Quantum Max Cut on a graph with 7 vertices and 10 edges

On 7 qubits, hᵢⱼ = (1 − SWAPᵢⱼ)/2 projects on a singlet. Bound the top eigenvalue λ of Σ hᵢⱼ over the 10 edges 1–2, 1–6, 2–3, 3–4, 3–5, 4–5, 4–6, 5–6, 5–7, 6–7.

Bounds are rounded outwards (lower ones down, upper ones up). Percentages come from the printed bounds, and the share of λ that the matching achieves is rounded down.

Any state's score bounds λ from below. A maximum cut, {1,3,4,7} | {2,5,6}, misses 3–4, 5–6, and scores 8/2 as a product state. Singlets on the matching 1–6, 3–4, 5–7 leave 1/4 on the other edges, and score 3 + 7/4 = 4.75.

From above, a star of d edges has Σh ≤ (d+1)/2, so the positive parts of 2⟨h⟩ − 1 form a fractional matching. Its dual, yᵢ + yⱼ ≥ 1 with y = 1/2 on every vertex, gives λ ≤ (10 + 3.5)/2 = 6.75.

Squares of Hermitian operators are nonnegative, and expand by h² = h and {hᵢⱼ, hᵢₖ} = (hᵢⱼ + hᵢₖ − hⱼₖ)/2.
  (3 − 2(h₁₂ + h₂₃))² = 9 − 6(h₁₂ + h₂₃) − 2h₁₃, weight 1
  (3 − 2(h₁₆ + h₄₆))² = 9 − 6(h₁₆ + h₄₆) − 2h₁₄, weight 1
  (3 − 2(h₃₄ + h₃₅ + h₄₅))² = 9 − 6(h₃₄ + h₃₅ + h₄₅), weight 1
  (3 − 2(h₅₆ + h₅₇ + h₆₇))² = 9 − 6(h₅₆ + h₅₇ + h₆₇), weight 1
The weighted sum is ≥ 0, with constant 9 + 9 + 9 + 9 = 36. Dropping non-edges, each coefficient of −h should reach 6:
  1–2: 6
  1–6: 6
  2–3: 6
  3–4: 6
  3–5: 6
  4–5: 6
  4–6: 6
  5–6: 6
  5–7: 6
  6–7: 6
So λ ≤ 36/6 = 6.

Diagonalization certifies 5.47128 ≤ λ ≤ 5.47129. Measured from the lower end, the stars are 23% off and these squares 9.7%. At level k of a hierarchy, a semidefinite program finds the best sum of squares of degree-k polynomials in Paulis or swaps:
  Pauli level 1 (21 moments): λ ≤ 7.1533, 31% off
  swap level 1 (126 moments): λ ≤ 5.5895, 2.2% off
  Pauli level 2 (126 moments): λ ≤ 5.5073, 0.66% off
  swap level 2 (231 moments, 2 s): λ ≤ 5.47129, <0.001% off

Uncertified ⟨h⟩ at swap level 1 (in brackets, the top eigenstate): 0.64 (0.67) on 1–2, 0.64 (0.57) on 1–6, 0.76 (0.76) on 2–3, 0.35 (0.14) on 3–4, 0.57 (0.59) on 3–5, 0.49 (0.60) on 4–5, 0.69 (0.75) on 4–6, 0.13 (0.06) on 5–6, 0.75 (0.72) on 5–7, 0.56 (0.61) on 6–7. The relaxation puts 7.557 on the 21 pairs within {1…7}, where a total spin ≥ 1/2 allows (7 − 1)(7 + 3)/8 = 7.5. That constraint alone gives 5.5842, closing 4% of the gap.

Total spin 7/2 scores 0. For each lower total spin S, the top eigenvalue, and its bound from swap level 1 with ⟨hS²⟩ = S(S+1)⟨h⟩ imposed:
  S = 5/2, irrep [6,1], dimension 7 − 1 = 6: x/2 ≈ 2.707, where x² − 8x + 14 = 0; bound 2.709
  S = 3/2, irrep [5,2], dimension 21 − 7 = 14: 4.591; bound 4.635
  S = 1/2, irrep [4,3], dimension 35 − 21 = 14: 5.471; bound 5.548
Only S = 1/2 has a bound reaching λ.

By the printed squares alone, the matching achieves 4.75/6 ≥ 79.1% of λ.